Euler–Rayleigh sums for a finite-range well in three dimensions

(a) A particle in three dimensions has H = p² − λv, with ħ = 1, v = 2 − r for r < 1 and v = 0 beyond. Enclose the coupling λ₁ above which it has a negative level with angular momentum ℓ = 1. Also bound the next such coupling λ₂ with the same symmetry.
(b) As in (a), with v = 2 − r² in place of 2 − r.
(c) As in (a), with v = 2 − r³ in place of 2 − r.

Bounds are rounded outwards (lower ones down, upper ones up). Gaps and percentages come from the rounded numbers as printed.

(a) Writing ψ = rYf(r), with Y a spherical harmonic, makes f a radial function in 5 dimensions, with ∇²f = f″ + 4f′/r and weight r⁴. At zero energy f ∝ 1/r³ outside, so f′(1) = −3f(1). The regular solution of −∇²f = λvf is Σ(−λ)ᵏfₖ, with f₀ = 1, and each rⁿ in vfₖ puts rⁿ⁺²/((n + 2)(n + 5)) into fₖ₊₁. With cₖ = fₖ(1) + fₖ′(1)/3, Σ(−λ)ᵏcₖ is entire of order ½ and equals Π(1 − λ/λⱼ). Newton's identities give sₖ = Σλⱼ⁻ᵏ, and sₖ^(−1/k) < λ₁ < sₖ₋₁/sₖ.

Order 1:
  f₁ = r²/5 − r³/18
  c₁ = 1/3 − 1/9 = 2/9
  s₁ = c₁ = 2/9
so λ₁ ≥ 4.5.

Order 2:
  f₂ = r⁴/70 − 7r⁵/900 + r⁶/972
  c₂ = 1/30 − 14/675 + 1/324 = 127/8100
  s₂ = c₁s₁ − 2c₂ = 4/81 − 127/4050 = 73/4050
so λ₁ ≥ 7.44 and λ₁ ≤ 12.33.

Order 3:
  f₃ = r⁶/1890 − 47r⁷/110250 + 239r⁸/2138400 − r⁹/104976
  c₃ = 1/630 − 47/33075 + 239/583200 − 1/26244 = 138367/257191200
  s₃ = c₁s₂ − c₂s₁ + 3c₃ = 73/18225 − 127/36450 + 138367/85730400 = 36611/17146080
so λ₁ ≥ 7.765 and λ₁ ≤ 8.442.

So 7.765 ≤ λ₁ ≤ 8.442, a gap of 8.6% of λ₁ itself. Numerically (uncertified) λ₁ ≈ 7.8287. On the same scale the lower bounds 4.500, 7.440 and 7.765 miss it by 43%, 5.0% and 0.81%, and the upper bounds 12.330 and 8.442 by 57% and 7.8%.

Removing the first term from s₂, which works best, gives λ₂ ≥ (73/4050 − 1/8.442²)^(−1/2) ≥ 15.8, against about 28.0 (uncertified).

(b) Order 1:
  f₁ = r²/5 − r⁴/28
  c₁ = 1/3 − 1/12 = 1/4
  s₁ = c₁ = 1/4
so λ₁ ≥ 4.

Order 2:
  f₂ = r⁴/70 − 19r⁶/3780 + r⁸/2464
  c₂ = 1/30 − 19/1260 + 1/672 = 199/10080
  s₂ = c₁s₁ − 2c₂ = 1/16 − 199/5040 = 29/1260
so λ₁ ≥ 6.59 and λ₁ ≤ 10.87.

Order 3:
  f₃ = r⁶/1890 − 23r⁸/83160 + 971r¹⁰/21621600 − r¹²/443520
  c₃ = 1/630 − 23/22680 + 971/4989600 − 1/88704 = 719/950400
  s₃ = c₁s₂ − c₂s₁ + 3c₃ = 29/5040 − 199/40320 + 719/316800 = 107/34650
so λ₁ ≥ 6.867 and λ₁ ≤ 7.454.

So 6.867 ≤ λ₁ ≤ 7.454, a gap of 8.5% of λ₁ itself. Numerically (uncertified) λ₁ ≈ 6.9211. On the same scale the lower bounds 4.000, 6.590 and 6.867 miss it by 42%, 4.8% and 0.78%, and the upper bounds 10.870 and 7.454 by 57% and 7.7%.

Removing the first term from s₂, which works best, gives λ₂ ≥ (29/1260 − 1/7.454²)^(−1/2) ≥ 14.1, against about 25.0 (uncertified).

(c) Order 1:
  f₁ = r²/5 − r⁵/40
  c₁ = 1/3 − 1/15 = 4/15
  s₁ = c₁ = 4/15
so λ₁ ≥ 3.75.

Order 2:
  f₂ = r⁴/70 − r⁷/280 + r¹⁰/5200
  c₂ = 1/30 − 1/84 + 1/1200 = 187/8400
  s₂ = c₁s₁ − 2c₂ = 16/225 − 187/4200 = 67/2520
so λ₁ ≥ 6.13 and λ₁ ≤ 10.03.

Order 3:
  f₃ = r⁶/1890 − r⁹/5040 + r¹²/45500 − r¹⁵/1404000
  c₃ = 1/630 − 1/1260 + 1/9100 − 1/234000 = 491/546000
  s₃ = c₁s₂ − c₂s₁ + 3c₃ = 67/9450 − 187/31500 + 491/182000 = 757/196560
so λ₁ ≥ 6.379 and λ₁ ≤ 6.904.

So 6.379 ≤ λ₁ ≤ 6.904, a gap of 8.2% of λ₁ itself. Numerically (uncertified) λ₁ ≈ 6.4268. On the same scale the lower bounds 3.750, 6.130 and 6.379 miss it by 42%, 4.6% and 0.74%, and the upper bounds 10.030 and 6.904 by 56% and 7.4%.

Removing the first term from s₂, which works best, gives λ₂ ≥ (67/2520 − 1/6.904²)^(−1/2) ≥ 13.3, against about 23.7 (uncertified).